The 1⁺ sectors of a biexciton of mass ratio 2.5

Two holes (1, 2) of charge +1 and mass 2.5 and two electrons (3, 4) of charge −1 and mass 1 move in continuous three-dimensional space, with H = Σ pᵢ²/2mᵢ + Σᵢ<ⱼ qᵢqⱼ/rᵢⱼ, ħ = 1 and zero total momentum. The orbital function has L = 1 and even parity. A sector is named by its signs under exchange of the holes and of the electrons, +1 for a spin singlet and −1 for a triplet. Where does each sector's continuum start, and can levels be proved to lie below it?

Bounds are rounded outwards (lower ones down, upper ones up). Binding energies and percentages come from the printed trial energies and the exact thresholds, and are rounded down.

A trial energy proves binding if it's below the lowest breakup that the sector's symmetry allows. An exciton has the reduced mass 5/7, levels at (−5/14)/n², and ⟨r⟩ = 2.10 in 1s. Two s excitons have L = 1 only with odd parity, so here one must have angular momentum of its own. Excitons in different states can be combined with any signs. A verified local energy (Barta) puts the trion with two holes above −0.3819 and that with two electrons above −0.3756, which is higher than any threshold below.

The trial functions are sums of 1, 4, 12, 35, 100 and 300 correlated Gaussians times a cross product, projected on each sector, optimized under a growing cap on their widths and evaluated in ball arithmetic. A last basis of 450 is optimized for four levels. Mean distances are uncertified.

Sector (+1, +1): the threshold is 1s + 2p, at (−5/14)(1 + 1/4) = −25/56 ≈ −0.44643.
Upper bounds: −0.38739, −0.44168, −0.44591, −0.44630, −0.44640, −0.44641 (59 s).
Four Ritz values: −0.44642, −0.44640, −0.44638, −0.44633.
The best, −0.44642, isn't below the threshold, which neither proves nor excludes binding.

Sector (+1, −1): the threshold is 1s + 2p, at (−5/14)(1 + 1/4) = −25/56 ≈ −0.44643.
Upper bounds: −0.38724, −0.44160, −0.44589, −0.44630, −0.44640, −0.44641 (29 s).
Four Ritz values: −0.44642, −0.44640, −0.44637, −0.44633.
The best, −0.44642, isn't below the threshold, which neither proves nor excludes binding.

Sector (−1, +1): the threshold is 1s + 2p, at (−5/14)(1 + 1/4) = −25/56 ≈ −0.44643.
Upper bounds: −0.38726, −0.44161, −0.44589, −0.44630, −0.44634, −0.44641 (55 s).
Four Ritz values: −0.44642, −0.44640, −0.44637, −0.44633.
The best, −0.44642, isn't below the threshold, which neither proves nor excludes binding.

Sector (−1, −1): the threshold is 1s + 2p, at (−5/14)(1 + 1/4) = −25/56 ≈ −0.44643.
Upper bounds: −0.38854, −0.43696, −0.44430, −0.44648, −0.44672, −0.44674 (35 s).
Four Ritz values: −0.44674, −0.44641, −0.44637, −0.44629.
At least one level is bound, by at least 3.11×10⁻⁴. The lowest trial energy is 0.0697% below the threshold. Its lowest trial state has ⟨r⟩ = 11.2 (hole–hole), 8.02 (hole–electron) and 12.3 (electron–electron).

The trial energy for (−1, −1) lies above two 1s excitons, at −5/7, and would prove nothing without the symmetry argument.